Weighted Anderson clusters for a spin-1 Heisenberg strip with four sites, one triangle, one square and one pendant spin per cell

Each cell n ∈ ℤ has spins aₙ, bₙ, cₙ and dₙ of length 1 (ħ = 1), and

H = Σₙ [aₙ·bₙ + bₙ·aₙ₊₁ + 0.5 (aₙ·cₙ + cₙ·aₙ₊₁) + bₙ·bₙ₊₁ + cₙ·dₙ].

Bound the ground-state energy per cell, e, by sharing each coupling among its copies in a finite cluster, equally and then optimally.

Gaps come from the printed, rounded bounds.

If the translates of K add up to H, then e is at least K's lowest level. All bounds are verified and rounded outwards. On the consecutive sites a₁, b₁, c₁, d₁, a₂, b₂ (written a₁…b₂), equal shares give

K = (1/2) (a₁·b₁ + a₂·b₂ + a₁·c₁ + c₁·a₂) + b₁·a₂ + b₁·b₂ + c₁·d₁.

The lowest sectors of K begin at −4.781 for total spin 0 (15 multiplets), −5.442 for 1 (36), −5.603 for 2 (40) and −3.846 for 3 (29). So e ≥ −5.603.

The lowest multiplet has ⟨a₁·b₁⟩ = −1.06 and ⟨a₂·b₂⟩ = 0.95. To first order, moving part of a positive coupling to a copy with a higher mean raises the level. Optimizing and rounding gives

K = 0.25 a₁·b₁ + 0.75 a₂·b₂ + b₁·a₂ + 0.5 a₁·c₁ + 0.5 c₁·a₂ + b₁·b₂ + c₁·d₁.

The lowest sectors of K begin at −4.712 for total spin 0, −5.409 for 1, −5.129 for 2 and −3.413 for 3. So e ≥ −5.409. This cluster's −5.407 in the table below uses the shares before rounding.

Matrix-product states of bond dimension χ give e ≤ −4.243 (χ = 2), −4.578 (χ = 4), −4.733 (χ = 8), −4.776 (χ = 16), −4.787 (χ = 32) and −4.789 (χ = 48). For 4 of the 9 clusters tried, picked by their results, the table has the lower bound with equal shares, that level's total spin, and the bound with optimized shares. A gap is the distance to −4.789 as a fraction of |e| ≈ 4.789.

cluster | spins | states | equal shares | total spin | gap | optimized | gap | time
a₁…b₂ | 6 | 729 | −5.603 | 2 | 17% | −5.407 | 13% | 0.04 s
a₁…c₂ | 7 | 2187 | −5.693 | 1 | 19% | −5.377 | 12% | 0.08 s
a₁…d₂ | 8 | 6561 | −5.652 | 2 | 18% | −5.323 | 11% | 0.2 s
b₁…b₃ | 9 | 19683 | −5.132 | 0 | 7.2% | −5.006 | 4.5% | 0.8 s

So −5.006 ≤ e ≤ −4.789. The lower bound comes from the row b₁…b₃, whose shares are listed below. On a₁…c₂ optimizing gains 0.316. With the rest kept equal, reweighting aₙ·bₙ alone recovers 98% of the unrounded gain; aₙ·cₙ alone, 28% (separate gains need not add up).

On b₁…b₃, the rounded shares below, listed from left to right, prove e ≥ −5.006. At the optimum, some state of the lowest level gives all copies of a term one mean. The means are uncertified.

term | copies' means at equal shares | new shares | common mean at the optimum | trial state
aₙ·bₙ | −0.41, −1.27 | 0.68, 0.32 | −0.871 | −0.817
bₙ·aₙ₊₁ | −1.28, −0.77 | 0.49, 0.51 | −0.841 | −0.815
aₙ·cₙ | −1.21 | 0.5 | −0.987 | −0.903
cₙ·aₙ₊₁ | −0.69, −0.86 | 0.15, 0.35 | −0.901 | −0.904
bₙ·bₙ₊₁ | −0.57, −0.52 | 0.55, 0.45 | −0.638 | −0.542
cₙ·dₙ | −1.89, −1.58 | 0.1, 0.9 | −1.711 | −1.713

With coupling J on aₙ·bₙ, bₙ·aₙ₊₁, bₙ·bₙ₊₁ and cₙ·dₙ, the cluster a₁…b₂ has these rounded best shares. The upper bounds use χ ≤ 16.

J | equal-share bound | shares of aₙ·bₙ | e ≥ | e ≤
0.25 | −2.397 | 0, 0.25 | −2.317 | −2.061
0.5 | −3.414 | 0.1, 0.4 | −3.279 | −2.907
1.5 | −7.890 | 0.5, 1 | −7.656 | −6.754
2 | −10.231 | 0.75, 1.25 | −9.967 | −8.821